Bounds on ground-state correlations in the t–J model on the decorated honeycomb lattice at n = 1/2

Spin-½ electrons move on an infinite two-dimensional lattice with sites A, B, C, D and E in each cell, and the operators c are projected so that no site is doubly occupied. Each cell's bonds, with the far end's cell offset in brackets, are A–C, B–C, B–D, B–E, D–A(1,0), E–A(0,1). Coordination numbers are 3 for A and B, and 2 for C, D and E.

  H = Σ_bonds [−t T_ij + J(S_i·S_j − (1/4) n_i n_j)],

with T_ij = Σ_σ (c†_iσ c_jσ + h.c.), n_i = n_i↑ + n_i↓ and S_i the spin at i. Here t = 1 and J = 1.5. There are n = 1/2 electrons per site, or 5/2 per cell, and e is the ground-state energy per site. What can be proved about ⟨n(A00) n(C00)⟩ and ⟨T(A00,C00)⟩ and about other local means, in any ground state averaged over the translations and point symmetries of H? Sites are named by position, so B10 is site B of cell (1,0).

Bounds and proved ranges are rounded outwards (lower ends down, upper ends up), and a tiny safety margin can shift even round values. Percentages and ratios come from the printed numbers.

Averaging also over spin rotations changes none of the means bounded here. The state's expectation values (moments) have the given density, and obey four more kinds of constraint. Minimizing and maximizing a mean over all symmetric moments that do so is a semidefinite program, whose dual certifies the range.

Positivity: ⟨O†O⟩ ≥ 0 for every O on one bond, and for all linear combinations of the following. Operators are taken from windows: those of radius 0 to 8, counted in bonds, around the site A00 hold 1, 4, 7, 13, …, 55 and 67 sites. The largest supplies c_i. That of radius 3 supplies S_i; n_i; c†_i c_j; c_i c_j; ñ_i c_j; S_i c_j; S_i S_j. Here a pair i, j is a bond; ñ_i = n_i − 2/3. Adjoints and all spin components are included. Positivity is also imposed for all O on the sites A00 B00 C00 D00 E00. These involve 833 moments and give e ≥ −0.9495.

Energy: a ground state lies below every trial state. Uncorrelated sites, filled at random, have energy −0.1125. A Fermi sea with one fixed spin direction on each site in a doubled cell (a net spin of 0.15 per site, densities that differ by up to 0.68 on equivalent sites) gives e ≤ −0.6733. Separate strips holding 23/24 of the bonds, in matrix-product states of bond dimension 120, give e ≤ −0.8645. So the moments' energy is held below −0.8645.

Stationarity: ⟨[H, O]⟩ = 0 for every number-conserving O. A search among O of low degree gave 18 independent equations with no new moments, raising the bound to −0.9486. An example follows. We write S_ij = ½ c†_i σ c_j + h.c. (σ being the Pauli matrices).
O = Σ_σ c†_iσ c_jσ − h.c., with i = C10, j = A10, gives after merging equivalent terms
  −2⟨n(A10)⟩ + 2⟨n(C10)⟩ − ⟨T(A10,B10)⟩ + 2⟨T(D00,C10)⟩ − 0.375⟨n(A10) T(B10,C10)⟩ + 0.5⟨n(C10) T(A10,B10)⟩ + 1.5⟨S(A10)·S(B10,C10)⟩ − 2⟨S(C10)·S(A10,B10)⟩ + 0.75⟨n(D00) T(A10,C10)⟩ − ⟨n(A10) T(D00,C10)⟩ − 3⟨S(D00)·S(A10,C10)⟩ + 4⟨S(A10)·S(D00,C10)⟩ = 0.
Without stationarity, the moments found at the lowest and highest ⟨n(A00) n(C00)⟩ make it 0.78 and −0.09.

Stability: the state is a ground state of H − μN for some chemical potential μ, so ⟨O†[H − μN, O]⟩ ≥ 0. This is imposed for linear combinations of one-site operators from the window of radius 3. Since μ is unknown, they have to conserve N. For Hermitian O it is the sum rule ⟨[O, [H, O]]⟩ ≥ 0:
  O = n(A00) gives 3⟨T(A00,C00)⟩ ≥ 0;
  O = Sᶻ(A00) gives 0.75⟨T(A00,C00)⟩ − 3⟨S(A00)·S(C00)⟩ ≥ 0.

The table has the proved ranges as constraints are added, and then as some are weakened again.
constraints | ⟨n(A00) n(C00)⟩ | ⟨T(A00,C00)⟩ | seconds
single bonds and energy | 0.000 to 0.501 | −0.018 to 1.000 | <0.1
positivity and energy | 0.126 to 0.308 | 0.378 to 0.606 | 8
+ stationarity | 0.159 to 0.305 | 0.385 to 0.596 | 9
+ stability | 0.159 to 0.305 | 0.385 to 0.596 | 9
all four, with the mean-field ceiling −0.6733 | 0.125 to 0.442 | 0.112 to 0.596 | 7
no energy ceiling | 0.063 to 0.501 | −0.001 to 0.596 | 5
no energy ceiling and no stability | 0.057 to 0.501 | −0.593 to 0.596 | 5
For ⟨n(A00) n(C00)⟩, stationarity narrows the range by 20%. With no ceiling it is 3.0 times as wide. For ⟨T(A00,C00)⟩, stationarity narrows the range by 7.5%. With no ceiling it is 2.8 times as wide, and there stability cuts 50% of the range.

With all constraints, the proved ranges are these, beside uncertified values.
mean | bonds apart | proved range | best trial state | mean field
⟨n(A00)⟩ | 0 | 0.452 to 0.670 | 0.575 | 0.586
⟨n(C00)⟩ | 0 | 0.387 to 0.532 | 0.450 | 0.443
⟨T(A00,C00)⟩ | 1 | 0.385 to 0.596 | 0.507 | 0.478
⟨T(A00,B00)⟩ | 2 | −0.026 to 0.422 | 0.179 | −0.042
⟨T(C00,D00)⟩ | 2 | 0.097 to 0.441 | 0.304 | 0.102
⟨S(A00)·S(C00)⟩ | 1 | −0.149 to −0.039 | −0.090 | −0.006
⟨S(A00)·S(B00)⟩ | 2 | −0.196 to 0.063 | −0.031 | 0.086
⟨S(C00)·S(D00)⟩ | 2 | −0.105 to 0.039 | −0.027 | −0.009
⟨n(A00) n(C00)⟩ | 1 | 0.159 to 0.305 | 0.209 | 0.198
⟨n(C00) n(D00)⟩ | 2 | 0.095 to 0.298 | 0.179 | 0.177
⟨n(A00) n(B00)⟩ | 2 | 0.139 to 0.440 | 0.319 | 0.345

The sign of the spin correlation is antiferromagnetic for ⟨S(A00)·S(C00)⟩, and left open for ⟨S(A00)·S(B00)⟩ and ⟨S(C00)·S(D00)⟩. The ranges exclude the mean-field value of ⟨T(A00,B00)⟩, ⟨S(A00)·S(C00)⟩ and ⟨S(A00)·S(B00)⟩. The energy itself is known to 11% of the 0.7520 gained over the uncorrelated sites: −0.9486 ≤ e ≤ −0.8645.